Bounds on the charge dispersion of a superconducting island with Josephson energy −15 cos φ − 2 cos 2φ

A superconducting island has H = 4(n − g)² + V in units of its charging energy e²/2C, with V = −15 cos φ − 2 cos 2φ. The phase φ has period 2π, and n = −i d/dφ counts Cooper pairs, with no cut-off. The offset charge is g. V has a local minimum of −17.0 at φ = 0; a local maximum of 13.0 at φ = π. Bound the charge dispersion, Δ, which is the ground energy at g = ½ minus that at g = 0.

Bounds, including derived ones, are rounded outwards (lower ones down, upper ones up). Percentages and the relative width of Δ's interval come from the printed numbers.

Gauging g away makes ψ periodic at g = 0 and antiperiodic at g = ½. Let E₀ be the lowest periodic level, and E₊ and E₋ the lowest even and odd antiperiodic ones, so that Δ = min(E₊, E₋) − E₀. In z = cos φ, V = −4z² − 15z + 2. Each of these states has the sign of a known function G, so μₜ = ∫zᵗ Gψ dφ are moments of a positive measure (Handy and Bessis). Write (H − E)Gh = GR, with primes for d/dz. Then ∫GRψ = 0 for h = zᵗ is their recursion, and their Hankel minors are nonnegative.
For E₀, with G = 1 and μ₀ = 1:
  R = (4z² − 4)h″ + 4zh′ + (−4z² − 15z + 2 − E)h
  −4μₜ₊₂ − 15μₜ₊₁ + [2(2t² + 1) − E]μₜ − 4t(t − 1)μₜ₋₂ = 0
  μ₂ = 0.5 − 0.25E − 3.75μ₁
  μ₃ = (−30 + 15E + 249μ₁ − 4Eμ₁)/16
  μ₄ = (466 − 305E + 4E² − 4815μ₁ + 120Eμ₁)/64
  μ₂ − μ₁² = 0.5 − 0.25E − 3.75μ₁ − μ₁² ≥ 0
For E₊, with G = cos(φ/2) and μ₀ = 1:
  R = (4z² − 4)h″ + (8z − 4)h′ + (−4z² − 15z + 3 − E)h
  −4μₜ₊₂ − 15μₜ₊₁ + [(4t² + 4t + 3) − E]μₜ − 4tμₜ₋₁ − 4t(t − 1)μₜ₋₂ = 0
  μ₂ = 0.75 − 0.25E − 3.75μ₁
  μ₃ = (−61 + 15E + 269μ₁ − 4Eμ₁)/16
  μ₄ = (1111 − 345E + 4E² − 5783μ₁ + 120Eμ₁)/64
  μ₂ − μ₁² = 0.75 − 0.25E − 3.75μ₁ − μ₁² ≥ 0
For E₋, with G = sin(φ/2) and μ₀ = 1:
  R = (4z² − 4)h″ + (8z + 4)h′ + (−4z² − 15z + 3 − E)h
  −4μₜ₊₂ − 15μₜ₊₁ + [(4t² + 4t + 3) − E]μₜ + 4tμₜ₋₁ − 4t(t − 1)μₜ₋₂ = 0
  μ₂ = 0.75 − 0.25E − 3.75μ₁
  μ₃ = (−29 + 15E + 269μ₁ − 4Eμ₁)/16
  μ₄ = (631 − 345E + 4E² − 5527μ₁ + 120Eμ₁)/64
  μ₂ − μ₁² = 0.75 − 0.25E − 3.75μ₁ − μ₁² ≥ 0

An h with R > 0 contradicts this, and so excludes E. For G = 1 and E = −10.746,
  h = z⁸ + 600z⁶ + 3000z⁵ + 11000z⁴ + 33000z³ + 69800z² + 86800z + 43870
  h′ = 8z⁷ + 3600z⁵ + 15000z⁴ + 44000z³ + 99000z² + 139600z + 86800
  h″ = 56z⁶ + 18000z⁴ + 60000z³ + 132000z² + 198000z + 139600
  R = −4z¹⁰ − 15z⁹ − 2131.254z⁸ − 21000z⁷ + 4823.6z⁶ + 41238z⁵ − 1994z⁴ − 25582z³ + 990.8z² + 3502.8z + 767.02
R is positive for −1 < z < 1, with minimum 96 at z ≈ 0.694. As h > 0 too, the local energy E + R/h exceeds E, and E₀ > −10.746 (Barta).
For G = 1 and E = −10.738,
  h = −z⁸ − 1000z⁶ − 4000z⁵ − 14800z⁴ − 45400z³ − 95700z² − 118970z − 59970
  h′ = −8z⁷ − 6000z⁵ − 20000z⁴ − 59200z³ − 136200z² − 191400z − 118970
  h″ = −56z⁶ − 30000z⁴ − 80000z³ − 177600z² − 272400z − 191400
  R = 4z¹⁰ + 15z⁹ + 3731.262z⁸ + 31000z⁷ − 37314z⁶ − 47352z⁵ + 48077.6z⁴ + 18674.8z³ − 15396.6z² − 2169.86z + 1702.14
R is positive for −1 < z < 1, with minimum 210 at z ≈ 0.420. Here h < 0, so the local energy E + R/h is below E, and E₀ < −10.738.
For G = cos(φ/2) and E = −10.745,
  h = z⁶ + 50z⁵ + 170z⁴ + 550z³ + 1385z² + 2101z + 1418.6
  h′ = 6z⁵ + 250z⁴ + 680z³ + 1650z² + 2770z + 2101
  h″ = 30z⁴ + 1000z³ + 2040z² + 3300z + 2770
  R = −4z⁸ − 215z⁷ − 1248.255z⁶ + 1913.25z⁵ + 1026.65z⁴ − 1939.25z³ + 327.425z² + 127.245z + 14.657
R is positive for −1 < z < 1, with minimum 2.3 at z ≈ 0.698. Also h > 0, so E₊ > −10.745.
For G = cos(φ/2) and E = −10.737,
  h = −z⁸ − 1000z⁶ − 5000z⁵ − 21000z⁴ − 71700z³ − 175200z² − 267700z − 179860
  h′ = −8z⁷ − 6000z⁵ − 25000z⁴ − 84000z³ − 215100z² − 350400z − 267700
  h″ = −56z⁶ − 30000z⁴ − 100000z³ − 252000z² − 430200z − 350400
  R = 4z¹⁰ + 15z⁹ + 3698.263z⁸ + 35032z⁷ − 22513z⁶ − 42885z⁵ + 27823z⁴ + 8257.1z³ − 8182.4z² + 1305.1z + 1663.18
R is positive for −1 < z < 1, with minimum 280 at z ≈ −0.434. Here h < 0, so the local energy E + R/h is below E, and E₊ < −10.737.
Together these prove only E₊ − E₀ < 0.009. The table has the best bounds found as more moments are used, each with an exactly checked h. Diagonalization guides the search for E.

moments up to | E₀ | E₊ | E₋ | Δ | seconds
z⁴ | [−12.1, −7.9] | [−11.5, −9.1] | [−3.4, 3.9] | ≤ 3 | 0.09
z⁶ | [−10.81, −10.67] | [−10.764, −10.708] | [0.37, 0.68] | ≤ 0.102 | 0.1
z⁸ | [−10.7431, −10.7411] | [−10.74122, −10.74061] | [0.5501, 0.5541] | ≤ 0.00249 | 0.1
z¹⁰ | [−10.742138, −10.742123] | [−10.7409570, −10.7409534] | [0.552319, 0.552345] | [0.0011660, 0.0011846] | 0.2
z¹² | [−10.74213058, −10.74213052] | [−10.74095537, −10.74095535] | [0.55233359, 0.55233370] | [0.00117515, 0.00117523] | 0.2

The last interval for Δ has a width of 6.8×10⁻⁵ times its midpoint. At g = ½ the ground state is even about φ = 0 in this gauge, and the first excitation energy lies in [11.29328894, 11.29328907].

The same method gives Δ as the capacitance is scaled, with V and the unit of energy kept. The factor 3 was not tried, as diagonalization gives too small a Δ there. The semiclassical estimate is 2ω exp(−S)/√(eπ), where ω is a well's harmonic quantum and S the action under the barrier at ω/2 above the minimum.

factor | Δ | ω | S | estimate | against the nearer bound
0.5 | [0.0415864, 0.0415882] | 19.18 | 5.394 | 0.0596 | 43% above
1 | [0.00117515, 0.00117523] | 13.56 | 8.723 | 0.00151 | 28% above
2 | [0.00000765819, 0.00000765848] | 9.592 | 13.484 | 9.15×10⁻⁶ | 19% above